Ising ring of five spins with a mode that stretches two bonds

With Pauli matrices X, Y, Z, and no cut-off on the quanta, whose energy is the unit,
H = h + a†a + gV(a + a†), g = 1,
h = X₁ + X₂ + X₃ + X₄ + X₅ − 0.25(Z₁Z₂ + Z₁Z₅ + Z₂Z₃ + Z₃Z₄ + Z₄Z₅),
V = Z₁Z₂ + Z₄Z₅.
Enclose the lowest energy E.

Bounds are rounded outwards (lower ones down, upper ones up). Gaps come from the printed numbers.

h has the lowest level −5.079. With |A|² = A†A, dropping |a + gV|² leaves h − V² ≥ −7.608, where
V² = 2 + 2Z₁Z₂Z₄Z₅.
The bound ignores the commutators
C = [h, V] = −2i(Y₁Z₂ + Z₁Y₂ + Y₄Z₅ + Z₄Y₅),
D = [V, C] = −4(X₁ + X₂ + X₄ + X₅),
C†C = 16 + 8(X₁X₂ + X₄X₅) + 8(Y₁Z₂Y₄Z₅ + Y₁Z₂Z₄Y₅ + Z₁Y₂Y₄Z₅ + Z₁Y₂Z₄Y₅).

Eigenstates have ⟨[H, Va]⟩ = ⟨(C − V)a − gV²⟩ = 0. Adding cg times this and its adjoint turns the square into |a + g(1 − c)V − gcC|², and leaves h − g²[(1 + c²)V² − c(1 − c)D + c²C†C]. Its lowest level, a lower bound on E for any c, is at least −7.243 at c = 0.03, −7.044 at 0.05, −6.734 at 0.1, −6.934 at 0.15 and −7.904 at 0.2 (near the best of eleven values tried, 10 ms in all). For c = 0.1 the operator is
h − 1.01V² + 0.09D − 0.01C†C = −2.18 + 0.64(X₁ + X₂ + X₄ + X₅) + X₃ − 0.08(X₁X₂ + X₄X₅) − 0.25(Z₁Z₂ + Z₁Z₅ + Z₂Z₃ + Z₃Z₄ + Z₄Z₅) − 0.08(Y₁Z₂Y₄Z₅ + Y₁Z₂Z₄Y₅ + Z₁Y₂Y₄Z₅ + Z₁Y₂Z₄Y₅) − 2.02Z₁Z₂Z₄Z₅.

The adiabatic bound works with the coordinate q = (a + a†)/2 instead. The zero-point energy of an oscillator of frequency κ gives a†a ≥ (1 − κ²)q² − (1 − κ)/2, and what is left can be minimized at each q. The lowest level of h + 2qV is concave in q, so it lies above its chords, and its slope is at most 4 in size. At q = −2.4, −2, …, 2.4 it is at least −12.017, −10.532, −9.095, −7.739, −6.527, −5.577, −5.079, −5.199, −5.892, −6.959, −8.235, −9.626, −11.084. With κ = 0.1 the worst piece is −3.347 + 3.5925q + 0.99q² − 0.45, at q ≈ −1.814, so E ≥ −7.057. A finer and wider grid gives −7.048 at κ = 0.1, and a coherent state at q = −1.8 gives E ≤ −6.565.

Ritz gives −5.527 with 1 quantum, −5.835 with 2, −6.294 with 4, −6.593 with 8 and −6.6173782 with 16. From below, E ≥ x if every 32×32 pivot Fₙ = h + n − x − (n + 1)g²VFₙ₊₁⁻¹V is positive, where a completed square shows Fₙ ≥ n/2 for large n. With that and Ritz at 32 quanta, E is in [−6.6173802, −6.6173801] (60 ms). Relative to the shift from h's level (≈ 1.54) the gaps are 64% (square), 7.6% (commutator) and 28% (adiabatic).

uncertified means | h | V² | D | C†C
lowest level at c = 0 | −4.64 | 2.97 | 13.54 | 18.39
at c = 0.1 | −3.97 | 3.39 | 9.68 | 21.72
Ritz state, with ⟨a†a⟩ ≈ 3.1 | −3.44 | 3.54 | 7.22 | 29.53

As g varies, with the lower bounds on the left:
g | square | commutator (c) | adiabatic (κ) | E | coherent state
0.25 | −5.209 | −5.130 (0.15) | −5.178 (0.88) | [−5.109, −5.108] | −5.083
0.5 | −5.621 | −5.299 (0.15) | −5.373 (0.6) | [−5.218, −5.217] | −5.110
0.75 | −6.387 | −5.681 (0.15) | −5.836 (0.2) | [−5.539, −5.538] | −5.390
1 | −7.608 | −6.734 (0.1) | −7.048 (0.1) | [−6.618, −6.617] | −6.565
1.5 | −11.756 | −11.189 (0.05) | −11.642 (0.05) | [−11.155, −11.154] | −11.142
2 | −18.310 | −18.032 (0.03) | −18.513 (0) | [−18.015, −18.014] | −18.011